Temple and Lehmann bounds for the sech well in the p wave

In the continuum in three dimensions, H = −∇² + V(r) (ħ = 1, mass ½), with V(r) = −8 sech(r). Bound the lowest level E with ℓ = 1, using N-term polynomials in r times r² e^(−1.25r) or in r² times r² e^(−0.4r²) as reduced radial functions. Errors are relative to the binding energy.

Bounds are rounded outwards (lower ones down, upper ones up). Errors and the gap come from the printed numbers.

Temple's bound, E ≥ ⟨H⟩ − σ²/(ρ − ⟨H⟩) with σ² = ⟨H²⟩ − ⟨H⟩², follows from (H − E)(H − ρ) ≥ 0. It needs a ρ above ⟨H⟩ and no higher than the rest of this sector's spectrum. Bargmann's limit on the number of levels, ∫ r max(−V, 0) dr/3 ≈ 4.885, doesn't exclude a second one, but a validated node count does, so ρ = 0. For reference, node counting gives −1.229439 < E < −1.229438. The tables give the N-term Ritz upper bound, that state's variance and Temple bound, and Lehmann's lower bound. Brackets give errors from the middle of the node count's interval.

For u = r² e^(−1.25r), Hu/u = 5/r − 1.5625 − 8 sech(r). ⟨1/r⟩ = 5/8 = 0.625 and ⟨sech(r)⟩ ≈ 0.3394456, so ⟨H⟩ ≈ −1.153065. The square is 25/r² − 15.625/r + 2.44140625 − 80 sech(r)/r + 25 sech(r) + 64 sech²(r), so ⟨H²⟩ ≈ 13.0208 − 9.7656 + 2.4414 − 22.6649 + 8.4861 + 10.4088 ≈ 1.9266 and σ² ≈ 0.5970. Temple subtracts 0.5970/1.153 ≈ 0.5178.
With u normalized and ru added, the matrices of 1, H and H² are S ≈ [[1, 2], [2, 4.8]], H ≈ [[−1.15306, −2.12843], [−2.12843, −3.50745]] and G ≈ [[1.92659, 2.38145], [2.38145, 5.5542]]. From the unrounded entries, Ritz's equation is λ² + 0.660541λ − 0.607382 ≈ 0. Lehmann's bound, the best Temple bound in the span, is the root below ρ of det(G − ρH − λ(H − ρS)), here λ² − 6.22389λ − 10.3504 ≈ 0.
N | Ritz | its σ² | its Temple bound | Lehmann
1 | −1.153 (6.2%) | 0.597 | −1.68 (37%) | −1.68 (37%)
2 | −1.176 (4.3%) | 0.966 | −2.00 (63%) | −1.37 (11%)
3 | −1.197 (2.6%) | 0.463 | −1.59 (29%) | −1.324 (7.7%)
4 | −1.2207 (0.71%) | 0.0887 | −1.294 (5.3%) | −1.247 (1.4%)
6 | −1.22905 (0.032%) | 0.0258 | −1.251 (1.8%) | −1.2392 (0.79%)
8 | −1.22917 (0.022%) | 0.0140 | −1.241 (0.94%) | −1.2319 (0.20%)
At N = 8 (1.8 s), the Ritz state's innermost 1% of probability carries 80% of σ², and its outermost 1% carries 1%.

For u = r² e^(−0.4r²), Hu/u = 4 − 0.64r² − 8 sech(r). ⟨r²⟩ = 25/8 = 3.125 and ⟨sech(r)⟩ ≈ 0.3940595, so ⟨H⟩ ≈ −1.152476. The square is 16 − 5.12r² + 0.4096r⁴ − 64 sech(r) + 10.24r² sech(r) + 64 sech²(r), so ⟨H²⟩ ≈ 16.00000 − 16.00000 + 5.60000 − 25.21981 + 9.37127 + 11.95700 ≈ 1.70846 and σ² ≈ 0.38026. Temple subtracts 0.38026/1.1525 ≈ 0.3299.
Adding r²u gives S ≈ [[1, 3.125], [3.125, 13.6719]], H ≈ [[−1.15248, −3.57131], [−3.57131, −6.53852]] and G ≈ [[1.70846, 5.69462], [5.69462, 28.9278]]. From the unrounded entries, Ritz's equation is λ² − 0.00656194λ − 1.33600 ≈ 0. Lehmann's is λ² − 0.734828λ − 3.25618 ≈ 0.
N | Ritz | its σ² | its Temple bound | Lehmann
1 | −1.152 (6.3%) | 0.380 | −1.49 (21%) | −1.49 (21%)
2 | −1.152 (6.3%) | 0.378 | −1.49 (21%) | −1.48 (20%)
3 | −1.2224 (0.57%) | 0.0628 | −1.274 (3.6%) | −1.271 (3.4%)
4 | −1.2224 (0.57%) | 0.0598 | −1.272 (3.5%) | −1.262 (2.6%)
6 | −1.22854 (0.073%) | 0.0107 | −1.2373 (0.64%) | −1.2349 (0.44%)
8 | −1.22929 (0.012%) | 0.00218 | −1.2311 (0.14%) | −1.2306 (0.094%)
At N = 8 (2.3 s), the Ritz state's innermost 1% of probability carries 22% of σ², and its outermost 1% carries 19%.

With ρ = 0, the tables give at best −1.2306 ≤ E ≤ −1.22929, a gap of 0.11%.